Ising network of six spins with a mode that stretches one bond and shortens another

With Pauli matrices X, Y, Z, and no cut-off on the quanta, whose energy is the unit,
H = h + a†a + gV(a + a†), g = 0.6,
h = X₁ + X₂ + X₃ + X₄ + X₅ + X₆ + 0.5(Z₁Z₂ + Z₁Z₃ + Z₁Z₅ + Z₂Z₃ + Z₂Z₄ + Z₂Z₆ + Z₃Z₄ + Z₃Z₅ + Z₃Z₆ + Z₄Z₅ + Z₅Z₆),
V = Z₂Z₄ − Z₃Z₄.
Enclose the lowest energy E.

Bounds are rounded outwards (lower ones down, upper ones up). Gaps come from the printed numbers.

h has the lowest level −6.593. With |A|² = A†A, dropping |a + gV|² leaves h − 0.36V² ≥ −7.468, where
V² = 2 − 2Z₂Z₃.
The bound ignores the commutators
C = [h, V] = −2i(Y₂Z₄ + Z₂Y₄ − Y₃Z₄ − Z₃Y₄),
D = [V, C] = −4(X₂ + X₃) − 8X₄ + 8Z₂Z₃X₄,
C†C = 16 − 8(Y₂Y₃ + Z₂Z₃ − X₂X₄ − X₃X₄).

Eigenstates have ⟨[H, Va]⟩ = ⟨(C − V)a − gV²⟩ = 0. Adding cg times this and its adjoint turns the square into |a + g(1 − c)V − gcC|², and leaves h − g²[(1 + c²)V² − c(1 − c)D + c²C†C]. Its lowest level, a lower bound on E for any c, is at least −7.200 at c = 0.05, −7.026 at 0.1, −6.944 at 0.15, −6.953 at 0.2 and −7.053 at 0.25 (near the best of eleven values tried, 20 ms in all). For c = 0.15 the operator is
h − 0.3681V² + 0.0459D − 0.0081C†C = −0.8658 + X₁ + X₅ + X₆ + 0.8164(X₂ + X₃) + 0.6328X₄ + 0.5(Z₁Z₂ + Z₁Z₃ + Z₁Z₅ + Z₂Z₄ + Z₂Z₆ + Z₃Z₄ + Z₃Z₅ + Z₃Z₆ + Z₄Z₅ + Z₅Z₆) + 0.0648(Y₂Y₃ − X₂X₄ − X₃X₄) + 1.301Z₂Z₃ + 0.3672Z₂Z₃X₄.

The adiabatic bound works with the coordinate q = (a + a†)/2 instead. The zero-point energy of an oscillator of frequency κ gives a†a ≥ (1 − κ²)q² − (1 − κ)/2, and what is left can be minimized at each q. The lowest level of h + 1.2qV is concave in q, so it lies above its chords, and its slope is at most 2.4 in size. At q = −1.4, −1.2, …, 1.4 it is at least −7.872, −7.537, −7.24, −6.992, −6.799, −6.667, −6.599, −6.593, −6.652, −6.774, −6.96, −7.204, −7.498, −7.832, −8.199. With κ = 0.4 the worst piece is −6.028 − 1.47q + 0.84q² − 0.3, at q ≈ 0.875, so E ≥ −6.972. A finer and wider grid gives −6.966 at κ = 0.4, and a coherent state at q = 0.35 gives E ≤ −6.614.

Ritz gives −6.754 with 1 quantum, −6.796 with 2, −6.8147 with 4 and −6.8159456 with 8. From below, E ≥ x if every 64×64 pivot Fₙ = h + n − x − (n + 1)g²VFₙ₊₁⁻¹V is positive, where a completed square shows Fₙ ≥ n/2 for large n. With that and Ritz at 19 quanta, E is in [−6.8159467, −6.8159466] (80 ms). Relative to the shift from h's level (≈ 0.223) the gaps are 292% (square), 57% (commutator) and 67% (adiabatic).

uncertified means | h | V² | D | C†C
lowest level at c = 0 | −6.46 | 2.80 | 17.54 | 28.84
at c = 0.15 | −6.51 | 2.56 | 16.21 | 28.60
Ritz state, with ⟨a†a⟩ ≈ 0.18 | −6.34 | 2.45 | 13.90 | 28.91

As g varies, with the lower bounds on the left:
g | square | commutator (c) | adiabatic (κ) | E | coherent state
0.15 | −6.639 | −6.611 (0.15) | −6.623 (0.96) | [−6.603, −6.602] | −6.593
0.3 | −6.785 | −6.669 (0.15) | −6.682 (0.85) | [−6.636, −6.635] | −6.594
0.45 | −7.051 | −6.773 (0.15) | −6.784 (0.7) | [−6.699, −6.698] | −6.597
0.6 | −7.468 | −6.944 (0.15) | −6.966 (0.4) | [−6.816, −6.815] | −6.614
0.9 | −8.874 | −7.899 (0.1) | −8.211 (0.1) | [−7.780, −7.779] | −7.731
1.2 | −11.125 | −10.142 (0.05) | −10.557 (0.05) | [−10.079, −10.078] | −10.065